Testing whether energies add for a quadratic-plus-sextic potential in two dimensions

(a) A particle in two dimensions has H = −∇² + V with V = r⁶/4 + r² (ħ²/2m = 1). E₀ is its lowest energy. The ground state has no node, so work among radial states. Here ∇²ψ = ψ″ + ψ′/r, with weight r. Let e₁ and e₂ be the corresponding energies with V replaced by V₁ = r² and by V₂ = r⁶/4. Prove or refute the claim E₀ ≥ e₁ + e₂.
(b) As in (a), with V = 4r⁶ + r² and V₂ = 4r⁶.
(c) As in (a), with V = 9r⁶ + r² and V₂ = 9r⁶.

Bounds are rounded outwards (lower ones down, upper ones up). Percentages and bounds on e₁ + e₂ come from the rounded numbers as printed.

(a) Adding the two Hamiltonians counts the kinetic energy twice, so the claim is not automatic. For real W(r), integrating ‖ψ′ + Wψ‖² by parts gives H = A†A + U, with A = d/dr + W and U = V + div W − W², where div W = W′ + W/r (it is enough to treat ψ that vanish near r = 0). As A†A ≥ 0, H ≥ inf U, and a number lies under U if the difference can be written with no negative term.

For V₁. With W = ar, U = (1 − a²)r² + 2a, and inf U is largest near a = 1.00. For W = r,
  div W = 2 and W² = r²
  U = 2
so e₁ ≥ 2.

For V₂. With W = br³ + ar, U = (1/4 − b²)r⁶ − 2abr⁴ + (4b − a²)r² + 2a, and inf U is largest near a = 0.877 and b = 0.289. For W = 5r³/16 + 7r/8,
  div W = 5r²/4 + 7/4 and W² = 25r⁶/256 + 35r⁴/64 + 49r²/64
  U = 39r⁶/256 − 35r⁴/64 + 31r²/64 + 7/4
  U − 69/40 = 39r⁶/256 − 35r⁴/64 + 31r²/64 + 1/40 = (39/256)r²(r² − 9/5)² + (1/640)(r² − 4)² + 21r²/6400 ≥ 0
so e₂ ≥ 69/40 > 1.72.

For V. The state ψ = e^(−ar²/2) has ⟨rⁿ⁺²⟩/⟨rⁿ⟩ = (n + 2)/(2a), and kinetic energy a. So ⟨H⟩ = a + 3/(2a³) + 1/a, which has a minimum near a = 1.64, and a = 3/2 gives E₀ ≤ 3/2 + 4/9 + 2/3 = 47/18 < 2.62.

So E₀ ≤ 2.62 < 3.72 ≤ e₁ + e₂, and the claim is false. Numerically (uncertified) e₁ ≈ 2.000, e₂ ≈ 1.845 and E₀ ≈ 2.542, so the sum is off by 51% of the zero-point energy.

(b) For V₁. With W = ar, U = (1 − a²)r² + 2a, and inf U is largest near a = 1.00. For W = r,
  div W = 2 and W² = r²
  U = 2
so e₁ ≥ 2.

For V₂. With W = br³ + ar, U = (4 − b²)r⁶ − 2abr⁴ + (4b − a²)r² + 2a, and inf U is largest near a = 1.75 and b = 1.15. For W = 5r³/4 + 7r/4,
  div W = 5r² + 7/2 and W² = 25r⁶/16 + 35r⁴/8 + 49r²/16
  U = 39r⁶/16 − 35r⁴/8 + 31r²/16 + 7/2
  U − 69/20 = 39r⁶/16 − 35r⁴/8 + 31r²/16 + 1/20 = (39/16)r²(r² − 9/10)² + (1/80)(r² − 2)² + 21r²/1600 ≥ 0
so e₂ ≥ 69/20 = 3.45.

For V. The state ψ = e^(−ar²/2) has ⟨rⁿ⁺²⟩/⟨rⁿ⟩ = (n + 2)/(2a), and kinetic energy a. So ⟨H⟩ = a + 24/a³ + 1/a, which has a minimum near a = 3.00, and a = 3 gives E₀ ≤ 3 + 8/9 + 1/3 = 38/9 < 4.23.

So E₀ ≤ 4.23 < 5.45 ≤ e₁ + e₂, and the claim is false. Numerically (uncertified) e₁ ≈ 2.000, e₂ ≈ 3.690 and E₀ ≈ 4.060, so the sum is off by 40% of the zero-point energy.

(c) For V₁. With W = ar, U = (1 − a²)r² + 2a, and inf U is largest near a = 1.00. For W = r,
  div W = 2 and W² = r²
  U = 2
so e₁ ≥ 2.

For V₂. With W = br³ + ar, U = (9 − b²)r⁶ − 2abr⁴ + (4b − a²)r² + 2a, and inf U is largest near a = 2.15 and b = 1.73. For W = 8r³/5 + 11r/5,
  div W = 32r²/5 + 22/5 and W² = 64r⁶/25 + 176r⁴/25 + 121r²/25
  U = 161r⁶/25 − 176r⁴/25 + 39r²/25 + 22/5
  U − 104/25 = 161r⁶/25 − 176r⁴/25 + 39r²/25 + 6/25 = (r² − 3/5)²(161r²/25 + 2/3) + 8r⁴/375 + 26r²/625 ≥ 0
so e₂ ≥ 104/25 = 4.16.

For V. The state ψ = e^(−ar²/2) has ⟨rⁿ⁺²⟩/⟨rⁿ⟩ = (n + 2)/(2a), and kinetic energy a. So ⟨H⟩ = a + 54/a³ + 1/a, which has a minimum near a = 3.64, and a = 4 gives E₀ ≤ 4 + 27/32 + 1/4 = 163/32 < 5.10.

So E₀ ≤ 5.10 < 6.16 ≤ e₁ + e₂, and the claim is false. Numerically (uncertified) e₁ ≈ 2.000, e₂ ≈ 4.520 and E₀ ≈ 4.824, so the sum is off by 35% of the zero-point energy.